Sturmian bounds for H₅⁴⁺ as a piece of the triangular lattice

Nuclei 1–5, each of charge 1, are fixed in the xy plane at (0,1), (2,1), (3,0), (4,1) and (6,1), with x in units of 0.6 and y in units of 0.6√3. An electron in ℝ³, at distances r₁, …, r₅ from them, has H = −½Δ − 1/r₁ − … − 1/r₅ in atomic units. We enclose its ground energy E.

Bounds are rounded outwards (lower ones down, upper ones up), and the ratios Mv/v up for E's lower bound and down for its upper one. Gaps and percentages of −E come from the printed bounds.

The point group C₂v makes the sites within {1,5} and {2,4} equivalent. The table gives the distances Rᵢⱼ, the potential of the other charges Zⱼ, and ⟨H⟩ (rounded up) in each nucleus's own 1s orbital. Distances, overlaps and matrices are shown rounded, but used unrounded.
site | to 1 | to 2 | to 3 | to 4 | to 5 | Σ Zⱼ/Rᵢⱼ | 1s energy
1 | 0 | 1.2 | 2.08 | 2.4 | 3.6 | 2.01 | −2.30
2 | 1.2 | 0 | 1.2 | 1.2 | 2.4 | 2.92 | −2.90
3 | 2.08 | 1.2 | 0 | 1.2 | 2.08 | 2.63 | −2.74
Site 2 gives E ≤ −2.90, and merging all 5 units of charge gives E ≥ −12.5.

In the inner product of −½Δ + k²/2, k/rᵢ = Σₙ Pᵢₙ/n, where Pᵢₙ projects on the n² Sturmians of shell n about site i (hydrogen orbitals, all with exponent k). So H ≥ −k²/2 exactly when K = Σ ZᵢPᵢₙ/n is at most k (Birman–Schwinger). Past shell N, replacing 1/n by 1/(N+1) raises K and gives a lower bound on E, while replacing it by 0 gives an upper bound. As Σₙ Pᵢₙ = 1, either leaves a finite matrix.

For N = 1, K ≤ 2.5 + ½Σ ZᵢPᵢ₁, and that sum's nonzero eigenvalues are those of Mᵢⱼ = S(Rᵢⱼ)Zⱼ, with the overlap S(R) = (1+kR)e^(−kR). For a positive v, the top one lies between the least and greatest (Mv)ᵢ/vᵢ (Collatz–Wielandt). At k = 3.2, S(1.2) = 0.104, S(2.08) = 0.0099, S(2.4) = 0.0040 and the rest are under 0.0005. Here are M, with its columns summed over equivalent sites, and a v:
M | 1,5 | 2,4 | 3 | v | Mv/v
1 | 1.000 | 0.108 | 0.010 | 1 | 1.119
2 | 0.108 | 1.104 | 0.104 | 1 | 1.317
3 | 0.020 | 0.208 | 1 | 1 | 1.228
So K ≤ 2.5 + 1.317/2 ≤ 3.2, and E ≥ −5.12.
For the upper bound, K ≥ Σ ZᵢPᵢ₁. At k = 1.85, S(1.2) = 0.350, S(2.08) = 0.104, S(2.4) = 0.064 and S(3.6) = 0.0098. Here are M, with its columns summed over equivalent sites, and a v:
M | 1,5 | 2,4 | 3 | v | Mv/v
1 | 1.010 | 0.414 | 0.104 | 4 | 1.889
2 | 0.414 | 1.350 | 0.350 | 7 | 1.885
3 | 0.207 | 0.699 | 1 | 6 | 1.954
So K reaches 1.885 ≥ 1.85, and E ≤ −1.71125.

More shells, with k tuned, give these bounds in interval arithmetic. Only functions invariant under C₂v are needed, as the ground state is positive.
N | functions | tail 5/(N+1) | lower | upper | gap/(−E) | time
1 | 3 | 5/2 | −4.91 | −1.76 | 92% | 20 ms
2 | 11 | 5/3 | −3.74 | −2.60 | 33% | 20 ms
3 | 27 | 5/4 | −3.53 | −3.10 | 13% | 10 ms
4 | 53 | 1 | −3.48 | −3.32 | 4.7% | 20 ms
6 | 146 | 5/7 | −3.451 | −3.422 | 0.84% | 30 ms
8 | 310 | 5/9 | −3.446 | −3.434 | 0.35% | 80 ms
12 | 931 | 5/13 | −3.4428 | −3.4389 | 0.11% | 0.7 s
15 | 1732 | 5/16 | −3.4422 | −3.4399 | 0.067% | 2.9 s
From N = 8 to 15 the gap falls like N^−2.6. The upper bound passes site 2's −2.90 by N = 3. An uncertified Ritz calculation in 251 Gaussians gives −3.4413.

A cut only misprices the weight beyond it. Here, uncertified, are the N = 15 trial state's weights ⟨Pᵢₙ⟩ in percent, the Gaussians' ⟨1/rᵢ⟩ = −∂E/∂Zᵢ, and the same derivative of the N = 2 lower bound.
site | n=1 | 2 | 3 | 4 | 5 | n>5 | ⟨1/rᵢ⟩ | at N=2
1 | 4.9 | 16.6 | 31.8 | 27.6 | 11.3 | 7.8 | 0.589 | 0.801
2 | 41.9 | 37.2 | 16.6 | 2.1 | 1.0 | 1.2 | 1.16 | 1.34
3 | 31.3 | 42.4 | 21.2 | 2.4 | 1.3 | 1.4 | 1.05 | 1.22
So ⟨−½Δ⟩ ≈ −3.441 + 2×0.589 + 2×1.16 + 1.05 ≈ 1.1. Cutting only some sites from 8 shells to 2 drops the lower bound from −3.446 to −3.658 for {1,5} (6.2% of −E), −3.471 for {2,4} (0.73%) and −3.460 for {3} (0.41%).

Multiplying every length by t, at N = 8, with the nuclear repulsion U ≥ 6.240/t:
t | E | gap/(−E) | E + U at least
0.25 | [−7.5813, −7.5761] | 0.069% | 17.3
0.5 | [−5.3276, −5.3208] | 0.13% | 7.15
0.75 | [−4.1637, −4.1547] | 0.22% | 4.15
1 | [−3.446, −3.434] | 0.35% | 2.79
1.25 | [−2.955, −2.940] | 0.51% | 2.03
1.5 | [−2.598, −2.579] | 0.74% | 1.56
2 | [−2.110, −2.084] | 1.2% | 1.01
E rises with t (Lieb–Simon), so each row's lower bound holds out to the next, starting from −12.5 at t = 0. That keeps E + U above hydrogen's −0.5 for all t ≤ 2.